The head of the 1 ← 0 band of ²⁰⁹Bi¹⁴N

For the ¹Σ⁺ state of ²⁰⁹Bi¹⁴N, let ρ = r/(1.963 Å) > 0 be the scaled bond length and z = 1 − 1/ρ. At rotational quantum number J, in cm⁻¹,

H_J = 0.3333(−d²/dρ² + J(J + 1)/ρ²) + V, V = 429800z² − 663000z³ − 1404000z⁴ + 3433000z⁵ + 43000000z⁶.

The constant B = 0.3333 belongs to the reduced mass 13.124 u. V was fitted to CCSD(T)/def2-TZVPP energies from 1.71 to 2.20 Å (rms error 7 cm⁻¹ about its unrounded minimum) and made to keep a single well outside that range; the rounded numbers define H_J.

Its eigenvalues are E(v, J), v = 0, 1, …. The R branch has lines R(J) = E(1, J + 1) − E(0, J). Find a J at which they stop rising and turn back, and prove it. All claims are about this model, not about experiment.

Bounds, including derived ones, are rounded outwards (lower ones down, upper ones up). Widths come from the rounded bounds, not all of which are printed.

An uncertified grid solution has rotational constants B₀ = 0.332179 and B₁ = 0.329916. With m = J + 1 the lines are then near 745.98 + 0.662095m − 0.002263m², highest at J ≈ 145.3. The centrifugal term −4Dm³, with D = 0.3333²/429800 = 2.58×10⁻⁷, moves this to 133.0, and the grid's own lines peak at J = 125. A proof needs opposite signs for

R(125) − R(124) = E(1, 126) − E(1, 125) − E(0, 125) + E(0, 124),
R(126) − R(125) = E(1, 127) − E(1, 126) − E(0, 126) + E(0, 125).

Upper bounds alone decide neither. Sharp lower bounds up to v = 1 need a rough one on v = 2. Sturm's theorem gives V ≥ 325000(z + 0.001)² − 2 on z < 1. This Kratzer potential has the exact levels 325000·1.001²·(1 − g/n²) − 2, with g = 325000/0.3333 = 975097.510 and n = v + ½ + √(g + (J + ½)²). Hence E(2, 124) ≥ 6697.8 (n = 997.787777), E(2, 125) ≥ 6778.1 (n = 997.913361), E(2, 126) ≥ 6859 (n = 998.039934) and E(2, 127) ≥ 6940.5 (n = 998.167495).

At J = 126, the 2 functions ρ^(1098.4 + k) exp(−1080ρ), k = 0, 1, have Ritz values θ = 5625.05, 6333.93, rounded up. The residuals (H − θᵢ)φᵢ of the Ritz vectors have the Gram matrix

G ≈ [259.8, −30.73; −30.73, 971.7].

The distances to 6859 are d = 1234, 525.1. Lehmann's lower bounds are the eigenvalues of the matrix form of Temple's formula,

θᵢδᵢⱼ − Gᵢⱼ/√(dᵢdⱼ) ≈ [5624.83, 0.04; 0.04, 6332.07],

namely E(0, 126) ≥ 5624.83 and E(1, 126) ≥ 6332.07.

The table's first two rows take their upper bounds from ρ^1098.4 to ρ^1099.4, times exp(−1080ρ), and each later row adds one power at either end. Widths of enclosures are relative to 2B = 0.6666, the spacing of lines near the band's origin. Bounds that are not printed are kept to 7 decimals. Lehmann's times leave out optimizing the Kratzer potential and the exponents.

lower bounds | width of E(0, 126) | width of E(1, 126) | R(125) − R(124) | R(126) − R(125) | time
Kratzer | 7130% | 17200% | [−162, 163] | [−162, 163] | 200 ms
Lehmann, 2 functions | 33% | 279% | [−2.1, 2.1] | [−2.1, 2.2] | 20 ms
Lehmann, 4 functions | 0.14% | 275% | [−1.9, 1.9] | [−1.9, 1.9] | 20 ms
Lehmann, 6 functions | 0.025% | 0.39% | [0.0027, 0.0085] | [−0.0034, 0.0021] | 30 ms
Lehmann, 8 functions | 0.00012% | 0.021% | [0.00538, 0.00565] | [−0.00088, −0.00057] | 30 ms
Lehmann, 10 functions | 1.5×10⁻⁵% | 7.5×10⁻⁵% | [0.0055186, 0.0055198] | [−0.0007214, −0.0007202] | 40 ms

Both signs are first decided with 8 functions. The last row gives

J | E(0, J) | E(1, J + 1) | R(J)
124 | [5462.3432003, 5462.3432004] | [6252.4667843, 6252.4667848] | [790.1235839, 790.1235845]
125 | [5543.3247712, 5543.3247713] | [6333.4538744, 6333.4538749] | [790.1291031, 790.1291037]
126 | [5624.9203547, 5624.9203548] | [6415.0487371, 6415.0487376] | [790.1283823, 790.1283829]

So the R branch of ²⁰⁹Bi¹⁴N turns back at J = 125, about 44.1 cm⁻¹ above the band's origin. The rigid estimate 145.3 is 20 lines too late, and the corrected one, 133.0, is 8 lines too late.

Gaps and ratios use the printed bounds unless stated. Intermediate decimals and uncertified values are each rounded from full precision, but the formula for the lines and both estimates of J use the printed constants.